7 repelling beads joined by 10 springs

Classical beads a to g move in a plane. Each of the springs ab, ac, ad, bc, bd, be, cd, ce, cf, fg has the energy r²/2, and each of the 21 pairs of beads adds 1/r³, r being their distance. Springs can cross. Enclose the lowest energy E₀.

Bounds are rounded outwards (lower ones down, upper ones up), the best c down, and energies in other dimensions up. Unless stated otherwise, gaps come from the printed bounds.

For any w > 0, 1/r³ ≥ m(w) − wr²/2 with m = (5/2)(w/3)^(3/5), and equality at w = 3/r⁵. Giving each pair a weight w leaves Σ m(w) plus a quadratic form in the positions, with the matrix Ω = L − L(w), where L is the springs' graph Laplacian and L(w) that of the weights. So Ω ⪰ 0 proves E₀ ≥ Σ m(w).

Equal weights. The degrees are 3, 4, 5, 3, 2, 2, 1, and det(λ − L) = λ(λ − 2)(λ − 4)(λ − 5)(λ³ − 9λ² + 19λ − 7). Its lowest nonzero root, 0.46593, must cover the eigenvalue 7w of L(w), so w = 0.06656 (rounded down) and E₀ ≥ 5.34.

Paths. There are 10, 7, 4 pairs at graph distances D = 1, 2, 3. Try w = c/D⁵. By Cauchy–Schwarz a pair's r² is at most D times the sum of r² along a shortest path, so it loads each spring there by c/D⁴, shared equally among such paths. The loads, divided by c, are
cf: 1 + 5/16 + 4/81 = 1.3619
ce: 1 + 2/16 + 1/81 = 1.1373
fg: 1 + 1/16 + 4/81 = 1.1119
ac cd: 1 + (3/2)/16 + 1/81 = 1.1061
bc: 1 + 1/16 + 1/81 = 1.0748
be: 1 + 1/16 = 1.0625
ab bd: 1 + (1/2)/16 = 1.0313
ad: 1
Loads up to 1 keep Ω ⪰ 0, so c ≈ 0.7343. The unrounded c gives m ≈ 1.0744, 0.1343, 0.0398 and E₀ ≥ 11.84. Testing Ω directly allows c = 0.8224, for 12.67.

Free weights. E is convex in the Gram matrix of the beads, so its minimum in 6 dimensions is easy to find, and its unrounded distances give the best w, here rounded down.
pairs | D | r | w | m | r in 2D
ab bd | 1 | 1.254 | 0.969 | 1.2690 | 1.12–1.53
ac cd | 1 | 1.294 | 0.827 | 1.1539 | 1.16–1.67
ad | 1 | 1.235 | 1.04 | 1.3240 | 1.12
bc | 1 | 1.248 | 0.99 | 1.2854 | 1.14
be | 1 | 1.260 | 0.944 | 1.2493 | 1.24
ce | 1 | 1.316 | 0.761 | 1.0977 | 1.31
cf | 1 | 1.356 | 0.653 | 1.0014 | 1.37
fg | 1 | 1.274 | 0.895 | 1.2099 | 1.27
ae de | 2 | 2.139 | 0.067 | 0.2555 | 2.34–2.35
af df | 2 | 2.369 | 0.0402 | 0.1880 | 2.08–2.95
bf | 2 | 2.600 | 0.0252 | 0.1421 | 2.49
cg | 2 | 2.630 | 0.0238 | 0.1373 | 2.64
ef | 2 | 2.243 | 0.0528 | 0.2214 | 2.14
ag dg | 3 | 3.559 | 0.00525 | 0.0554 | 3.23–4.19
bg | 3 | 3.872 | 0.00344 | 0.0430 | 3.76
eg | 3 | 3.387 | 0.00672 | 0.0643 | 3.25
Ω has the diagonal 0.052, 0.099, 0.918, 0.052, 0.101, 0.294, 0.061, and exact elimination finds only the positive pivots 0.05, 0.08, 0.177, 0.007, 0.002, 0.003. So E₀ ≥ 13.61. Weights of 14 digits (<0.01 s) give 13.62, and with the best of 150 descents in 2D,
13.62 ≤ E₀ ≤ 14.22.

Relative to the upper bound, the gap is 62% with equal weights, 17% with paths, 11% with the best c and 4.2% with free weights. The relaxed optimum spans 3 dimensions (numerically), with Σx² = 11.7, 2.81, 0.762 along its principal axes. The trial has Σx² = 12.6, 3.37. Of the gap, from unrounded values, 0.4% is the quadratic form Ω, and the tangents lose 99.6%, led by the rows of ac (44.2%), ab (33.0%) and ad (7.2%). The best energies found in 1D (22.11) and in 3D (13.63) obey the same bound.